Two-sided bounds on the π ionization energies of 4-borylphenol

4-Borylphenol, C₆H₇BO, is the planar ring C(OH)–CH–CH–C(BH₂)–CH–CH, numbered 1 to 6 in that order, with O7 on C1 and B8 on C4. The ring atoms lie on a circle in the yz plane, with z pointing from its centre to C1 and numbers increasing from +z towards +y, and outside bonds are radial (120° angles within substituents, O–H turned towards the next ring atom). It has C1–C2 = 1.41, C2–C3 = 1.39, C3–C4 = 1.42, C4–C5 = 1.42, C5–C6 = 1.39, C6–C1 = 1.40, C1–O7 = 1.34, C4–B8 = 1.54, O–H = 0.97, C–H = 1.09 and B–H = 1.19 Å. Ĥ is the Coulomb Hamiltonian of 8 π electrons (48 more are frozen) in 8 orbitals: π₁² π₂² π₃² π₄² of Hartree–Fock (RHF) in cc-pVDZ, and the 4 virtual π combinations closest to the STO-3G space. Its rounded integrals define a finite-basis problem, not the continuum one. Energies are in eV, with totals counted from E(RHF) = −330.844 Eh. The Fock levels are π₁ −16.36 (66% on O7), π₂ −13.10 (20% on C4), π₃ −9.45 (28% on C2), π₄ −8.66 (32% on C4), π₅ 4.34 (46% on B8), π₆ 6.44 (28% on C3), π₇ 8.60 (39% on B8) and π₈ 12.95 (24% on C4). Percentages are uncertified weights of orbitals on atoms and, below, of vectors in excitations i → a of the RHF determinant (only the largest are listed).

ψ is the lowest of 1764 ¹A′ states (in Cs). Bound the vertical ionization energies I₁ ≤ I₂ ≤ …, counted within each symmetry, to ²A″ states of C₆H₇BO⁺ in the same orbitals, with trial spaces of up to n + 1 holes and n particles (1h, 2h1p, …) and sharp floors under higher levels. Bounds are rounded outwards. Widths are taken from the printed bounds; other table entries, intermediate steps and diagnostics use unrounded values.

As exceptions, the intervals for I + ε and comparisons between bounds come from the printed numbers. In the tables, the Ritz value θ₁ is an upper bound, and so is rounded up.

A converged Temple bound fixes ψ's energy at −1.7120. Counted from there, Ritz values θ_j are upper bounds on I_j. Let W be the Gram matrix of their residuals, with W₁₁ = σ₁². Let β_m be level m + 1, rounded down after an untimed diagonalization and proved by a Cholesky factorization, so that I_(m+1) ≥ β_m. If θ_m < β_m, the eigenvalues of the m×m matrix θ_j δ_jk − W_jk/√((β_m − θ_j)(β_m − θ_k)) are lower bounds on I₁ to I_m (Lehmann; Temple for m = 1).

²A″ has 2352 states, beginning with 90% π₄ hole, 89% π₃ hole, 73% π₂ hole and 33% π₁ hole, and β₁ = 9.31, β₂ = 11.88 and β₃ = 14.76. The bare π₄ hole has θ = 8.659 + 1.712, and 32% of its variance is from 2h1p terms; its largest part is 13% π₃² π₄ → π₆². At 3h2p, θ₁ = 8.589, θ₂ = 9.391, W₁₁ = 3.192, W₂₂ = 2.784 and |W₁₂| = 0.01867. Temple gives I₁ ≥ 8.589 − 3.192/(9.31 − 8.589) ≈ 4.16. For m = 2 the diagonal is 8.589 − 3.192/3.291 = 7.62 and 9.391 − 2.784/2.489 = 8.27, and the coupling 0.01867/√(3.291×2.489) = 0.00652, so I₁ ≥ 7.61 and I₂ ≥ 8.27.
space | size | ms | θ₁ | σ₁ | I₁ ≥ (m = 1) | I₁ ≥ (m = 2) | I₁ ≥ (m = 3) | I₂ without β₁ | I₃ without β₂
1h | 4 | 15 | 10.38 | 6.07 | – | −36.87 | – | [−14.04, 11.17] | ≤ 14.82
2h1p | 68 | 18 | 9.61 | 5.08 | – | −4.74 | −3.80 | [4.61, 10.31] | [4.99, 13.17]
3h2p | 412 | 29 | 8.59 | 1.79 | 4.16 | 7.61 | 8.06 | [8.87, 9.40] | [10.37, 12.02]
4h3p | 1176 | 220 | 8.53 | 1.05 | 7.12 | 8.20 | 8.35 | [9.18, 9.34] | [11.46, 11.92]
5h4p | 1940 | 1200 | 8.5066 | 0.193 | 8.4600 | 8.4954 | 8.5005 | [9.3137, 9.3162] | [11.871, 11.887]
6h5p | 2284 | 2100 | 8.5061 | 0.0758 | 8.4989 | 8.5043 | 8.5051 | [9.3157, 9.3160] | [11.8837, 11.8861]
At 3h2p, m = 3 is 8.4 times as tight as Temple.

The best bounds, including those from β, compare with Koopmans' theorem (ε is the Fock level, as rounded) as follows, for the distinct tabulated levels enclosed to within 2 eV:
state | largest part | I | width/I | Koopmans' −ε | I + ε
1 ²A″ | 90% π₄ hole | [8.5051, 8.5061] | 0.012% | 8.66 | [−0.1549, −0.1539]
2 ²A″ | 89% π₃ hole | [9.3157, 9.3160] | 0.0032% | 9.45 | [−0.1343, −0.1340]
3 ²A″ | 73% π₂ hole | [11.8837, 11.8861] | 0.020% | 13.10 | [−1.2163, −1.2139]